Bounds on the magnetization of the t–J model on the chain of linked squares at n = 3/4

Spin-½ electrons move on an infinite one-dimensional lattice with sites A, B, C and D in each cell, and the operators c are projected so that no site is doubly occupied. Each cell's bonds, with the far end's cell offset in brackets, are of two types:
  α (in squares): A–B, A–C, B–D, C–D, with t = 1, J = 1
  β (links): D–A(1), with t = 0.5, J = 0.25
Coordination numbers are 3 for A and D, and 2 for B and C.

  H = Σ_bonds [−t T_ij + J(S_i·S_j − (1/4) n_i n_j)],

with T_ij = Σ_σ (c†_iσ c_jσ + h.c.), n_i = n_i↑ + n_i↓ and S_i the spin at i. There are n = 3/4 electrons per site, or 3 per cell. Let m be twice the total Sᶻ per site, and e(m) the lowest energy per site at that m. How large can m be in a ground state, with and without a field term −b m?

Bounds are rounded outwards (lower ones down, upper ones up), and the lines' intercepts down. Percentages come from the printed numbers, and the percentage of saturation is rounded up.

Lower bounds come from Anderson's argument. In a symmetry-averaged state equivalent terms have equal means, so one cell of H − μ Σ n_i − 2bSᶻ has the same mean as any cluster operator h with the same total coefficient for each type of term. That mean is at least the lowest level of h over all particle numbers. The equivalent sites are A ~ D and B ~ C. The coefficients are optimized on the sites A0 B0 C0 D0 A1, and then on D0 A1 B1 C1 D1 A2 B2 C2 D2 A3, there with T_ij and S_i·S_j allowed on further pairs, in 12 s a point. Sites are named by position, so B1 is site B of cell 1. Upper bounds are from matrix-product states of bond dimension up to 56. The gap between the two is given relative to the energy 0.6735 that the lowest trial state gains over uncorrelated sites, filled at random. These have energy −0.1494.

At m = 1/12, with sites numbered from 1 as listed, the coefficients on five sites, at μ = 0.31 and b = 0.27, round to
  h = −1.73(T_12 + T_13)/2 − 2.27(T_24 + T_34)/2 − 0.5 T_45 + 1.33(S_1·S_2 + S_1·S_3)/2 + 2.67(S_2·S_4 + S_3·S_4)/2 + 0.25 S_4·S_5 − 0.13(n_1 n_2 + n_1 n_3)/2 − 0.87(n_2 n_4 + n_3 n_4)/2 − 0.0625 n_4 n_5 − 0.49 n_1 + 0.11 n_4 − 0.24 n_5 − 0.62(n_2 + n_3)/2 − 0.51 Sᶻ_1 − 0.58 Sᶻ_4 + 0.01 Sᶻ_5 − 1.08(Sᶻ_2 + Sᶻ_3)/2.
With 0, 1, 2, … electrons the lowest levels are about 0.00, −2.55, −3.96, −4.320, −4.316, −4.315. The proved minimum gives e ≥ [−4.3199 + 0.31 × 3 + 0.27 × 1/3]/4 ≥ −0.8250. A separate certificate, not shown, has less rounded coefficients, and its own minimum over all particle numbers gives −0.8245.

At m = 7/12, the coefficients on five sites, at μ = 0.11 and b = 0.54, round to
  h = −1.85(T_12 + T_13)/2 − 2.15(T_24 + T_34)/2 − 0.5 T_45 + 1.72(S_1·S_2 + S_1·S_3)/2 + 2.28(S_2·S_4 + S_3·S_4)/2 + 0.25 S_4·S_5 − 1.06(n_1 n_2 + n_1 n_3)/2 + 0.06(n_2 n_4 + n_3 n_4)/2 − 0.0625 n_4 n_5 + 0.58 n_1 − 0.75 n_4 − 0.05 n_5 − 0.22(n_2 + n_3)/2 − 0.79 Sᶻ_1 − 1.12 Sᶻ_4 − 0.25 Sᶻ_5 − 2.16(Sᶻ_2 + Sᶻ_3)/2.
The levels are about 0.00, −2.83, −3.72, −4.035, −4.040, −3.68. The proved minimum gives e ≥ [−4.0403 + 0.11 × 3 + 0.54 × 7/3]/4 ≥ −0.6126. A separate certificate with less rounded coefficients gives −0.6120.

The table's other lower bounds, including all those on 10 sites, come from separate certificates that are not shown. Unless stated otherwise, what follows uses the better lower bound in each row. Full polarization is m = 3/4. Each certificate holds at every m, as a line of slope b below e(m).
m | lower bound, 5 sites | lower bound, 10 sites | upper bound | gap | the better bound's line
0 | −0.8347 | −0.8241 | −0.8229 | 0.18% | −0.8241
1/12 | −0.8245 | −0.8046 | −0.7977 | 1.0% | −0.8289 + 0.291m
1/4 | −0.7704 | −0.7456 | −0.7334 | 1.8% | −0.8446 + 0.396m
5/12 | −0.7001 | −0.6751 | −0.6666 | 1.3% | −0.8606 + 0.445m
1/2 | −0.6570 | −0.6374 | −0.6317 | 0.85% | −0.8669 + 0.459m
7/12 | −0.6120 | −0.5976 | −0.5932 | 0.65% | −0.894 + 0.508m
3/4 | −0.5188 | −0.5109 | −0.5098 | 0.16% | –
At full polarization any large enough b will do, so no line is listed.

Without a field, no line may lie above a trial energy at the ground state's m. Here the state with m = 0 reaches −0.8229, so m ≤ (−0.8229 + 0.8289)/0.291 ≤ 0.03. That is 4% of saturation at most. By convexity and spin reversal e(0) is the minimum, so full polarization costs at least −0.5109 + 0.8229 = 0.312 and at most −0.5098 + 0.8241 = 0.3143 per site. To beat the state with m = 7/12, saturation needs b ≥ (−0.5109 + 0.5932)/(1/6) ≥ 0.493.

In a field, m minimizes e − bm. A line a + sm and a trial value Φ of e − bm then require a + (s − b)m ≤ Φ.
  At b = 0.1 the state with m = 0 reaches −0.8229, so m ≤ (−0.8229 + 0.8289)/(0.291 − 0.1) ≤ 0.04.
  At b = 0.2 the state with m = 0 reaches −0.8229, so m ≤ (−0.8229 + 0.8289)/(0.291 − 0.2) ≤ 0.07.
  At b = 0.3 the state with m = 0 reaches −0.8229, so m ≤ (−0.8229 + 0.8446)/(0.396 − 0.3) ≤ 0.23.
  At b = 0.4 the state with m = 1/4 reaches −0.8334, so m ≥ (−0.8334 + 0.8289)/(0.291 − 0.4) ≥ 0.04 and m ≤ (−0.8334 + 0.8940)/(0.508 − 0.4) ≤ 0.57.

Convexity also brackets the field that holds a given m between chords:
  m = 1/12: b ≥ (−0.8046 + 0.8229)/(1/12) ≥ 0.21 and b ≤ (−0.6666 + 0.8046)/(1/3) ≤ 0.42
  m = 1/4: b ≥ (−0.7456 + 0.7977)/(1/6) ≥ 0.31 and b ≤ (−0.6317 + 0.7456)/0.25 ≤ 0.46
  m = 5/12: b ≥ (−0.6751 + 0.7977)/(1/3) ≥ 0.36 and b ≤ (−0.5932 + 0.6751)/(1/6) ≤ 0.50
  m = 1/2: b ≥ (−0.6374 + 0.7977)/(5/12) ≥ 0.38 and b ≤ (−0.5098 + 0.6374)/0.25 ≤ 0.52
  m = 7/12: b ≥ (−0.5976 + 0.6666)/(1/6) ≥ 0.41 and b ≤ (−0.5098 + 0.5976)/(1/6) ≤ 0.53